Four protons and six neutrons in the 0f7/2 shell with a schematic force: bounds on the lowest I = 2, T = 1 level

Four protons and six neutrons occupy one j = 7/2 orbit, a finite basis of 16 states. In MeV,
H = −n₀ − n₁ − 3 n₂ − 3 n₃ + n₄ + 3 n₇,
where n_J counts the pairs of angular momentum J = 0, …, 7 (isospin 1 for even J, 0 for odd). Bound E, the lowest of the 13 levels with total spin I = 2 and isospin T = 1.

Bounds are rounded outwards (lower ones down, upper ones up). Gaps and percentages come from the printed numbers.

⟨H⟩ depends only on the mean n_J ≥ 0, so minimizing it under any conditions that every state obeys bounds E from below. There are 10·9/2 = 45 pairs, so E ≥ 45·(−3) = −135. Written as a sum over pairs, T² fixes Y = n₀ + n₂ + n₄ + n₆ at T(T + 1)/2 + 3·10·8/8 = 31. Likewise I² fixes X = 2 n₁ + 6 n₂ + 12 n₃ + 20 n₄ + 30 n₅ + 42 n₆ + 56 n₇ at I(I + 1) + 10·8·j(j + 1) = 6 + 1260 = 1266. These sum rules give −59.00, at n₂ = 17/3, n₃ = 14 and n₆ = 76/3.

The square of the rank-k multipole operator (k = 2, …, 7) can't be negative. Recoupled into pairs, it is G_k = 10 + 2 Σ R_k(J) n_J ≥ 0, with R_k(J) = −8(−1)^J{7/2 7/2 J; 7/2 7/2 k} (a 6j symbol). The isovector one (k ≥ 1) is G′_k = 30 + 2 (Σ_(J even) − 3 Σ_(J odd)) R_k(J) n_J ≥ 0. The six holes form pairs too. In a channel of w = 2J + 1 (singlet) or 3(2J + 1) (triplet) states, reordering the operators counts h_J = n_J + w(1 − 2·10/16) ≥ 0 of them, so n₀ ≥ 3/4, n₁ ≥ 3/4, n₂ ≥ 15/4, n₃ ≥ 7/4, n₄ ≥ 27/4, n₅ ≥ 11/4, n₆ ≥ 39/4 and n₇ ≥ 15/4. The SO(5) quasi-spin Casimir gives n₀ = [(10 − v)(12 − v)/4 + t(t + 1) − 2]/8 at seniority v and reduced isospin t. State counting allows (v, t) = (2, 1), (4, 2), (4, 1), (4, 0) and (6, 1), with n₀ = 5/2, 2, 3/2, 5/4 and 3/4, so n₀ ≤ 5/2.

Of these 22 inequalities the minimum violates ten. Each step imposes the violated one that raises the bound most. Only the closest runners-up are named, and bounds come from the unrounded minima.
1. G₄ = 10 + (1386 n₀ + 506 n₁ − 462 n₂ − 606 n₃ + 154 n₄ + 618 n₅ − 462 n₆ + 98 n₇)/693 is −22.9 there. Imposing G₄ ≥ 0 gives E ≥ −39.55, at n₂ ≈ 12.15, n₃ = 35/34, n₅ = 441/34 and n₆ ≈ 18.85. In its place, n₄ ≥ 27/4 would give −39.88, G′₃ (which was −30) would give −44.30 and G₃ (which was −5.4) would give −47.60.
2. Imposing n₄ ≥ 27/4 gives E ≥ −25.52, at n₂ ≈ 6.33, n₃ = 301/68, n₄ = 27/4, n₅ = 651/68 and n₆ = 914/51. In its place, G₃ (which was −10) would give −25.73, n₇ ≥ 15/4 would give −33.95 and n₁ ≥ 3/4 would give −38.45.
3. Imposing n₇ ≥ 15/4 gives E ≥ −20.00, at n₂ = 59/6, n₃ = 17/6, n₄ = 27/4, n₅ = 89/12, n₆ = 173/12 and n₇ = 15/4. In its place, G₂ (which was −10) would give −22.21.
4. Imposing n₁ ≥ 3/4 gives E ≥ −18.90, at n₁ = 3/4, n₂ ≈ 9.28, n₃ = 47/17, n₄ = 27/4, n₅ = 229/34, n₆ ≈ 14.97 and n₇ = 15/4. In its place, n₀ ≥ 3/4 would give −19.83.
5. Imposing n₀ ≥ 3/4 gives E ≥ −18.73, at n₀ = 3/4, n₁ = 3/4, n₂ = 400/51, n₃ = 265/68, n₄ = 27/4, n₅ = 381/68, n₆ ≈ 15.66 and n₇ = 15/4.
Now all 22 hold. The linear program's multipliers give a certificate, in which no term after the first is negative in this sector. Using Σ n_J = 45,
H = −1273/68 + (231/272) G₄ + (106/51) h₄ + (25/17) h₇ + (25/17) h₁ + (4/17) h₀ + (11/34) (Y − 31) + (1/12) (X − 1266) ≥ −1273/68.
Leaving out one group at a time, the linear program falls to −24.45 without the hole pairs and to −22.09 without the even-rank G_k, and can spare seniority, the G′_k or the odd-rank G_k.

Trial states in this sector bound E from above. One of greatest G₂, with n_J ≈ 2.04, 1.61, 7.12, 2.71, 8.85, 2.94, 12.98, 6.73, gives E ≤ −4.12. The best I = 2, T = 1 vector in 153 determinants (30 ms), with n_J ≈ 0.89, 1.15, 7.10, 3.45, 8.57, 4.78, 14.44, 4.61, gives E ≤ −11.28. The best vector's excess of 7.45 MeV over −18.73 comes from the certificate's terms (multiplier times value in the unrounded state), led by (106/51)·1.82 for h₄ (51%), (231/272)·2.06 for G₄ (23%), (25/17)·0.865 for h₇ (17%) and (25/17)·0.402 for h₁ (8%). The other 1% is rounding and smaller terms.

For O of the form a†a†a† (T1) or a†a†a (T2), the three-body terms of O†O + OO† ≥ 0 cancel, which leaves 37 matrix conditions on the n_J, of size ≤ 8. Step 5 violates twelve, above all T2 at rank 1/2 and isospin 1/2. That one implies −74 n₀ − 11 n₁ − 13 n₂ + 23 n₃ + 122 n₄ + 36 n₅ − 82 n₆ + 33 n₇ ≥ 0, where step 5 has −211, and this cut alone gives −15.55. With all 37, a minimum (uncertified) has n_J ≈ 0.75, 0.75, 8.07, 3.19, 7.73, 5.67, 14.46, 4.39.
conditions | E ≥ | gap | time
sum rules | −59.00 | 408% | <1 ms
linear program | −18.73 | 64% | 4 ms
+ T1 | −18.73 | 64% | 20 ms
+ T2 | −14.35 | 26% | 60 ms
Gaps to the upper bound are shares of the 11.70 MeV of binding below 0.42, the mean energy of all T = 1 states. So −14.35 ≤ E ≤ −11.28 MeV, with the lower bound from the T2 row, whose own certificate isn't printed.

Adding ⟨H⟩ ≤ −11.28 and extremizing each n_J encloses its mean in the true lowest state.
J | linear program | + T1, T2
0 | 0.75 to 2.50 | 0.75 to 1.79
1 | 0.75 to 2.88 | 0.75 to 1.93
2 | 3.75 to 10.48 | 4.56 to 9.31
3 | 1.75 to 6.67 | 2.27 to 5.13
4 | 6.75 to 10.33 | 7.52 to 9.46
5 | 2.75 to 7.75 | 3.20 to 6.60
6 | 12.50 to 17.01 | 13.15 to 15.96
7 | 3.75 to 7.35 | 3.75 to 6.31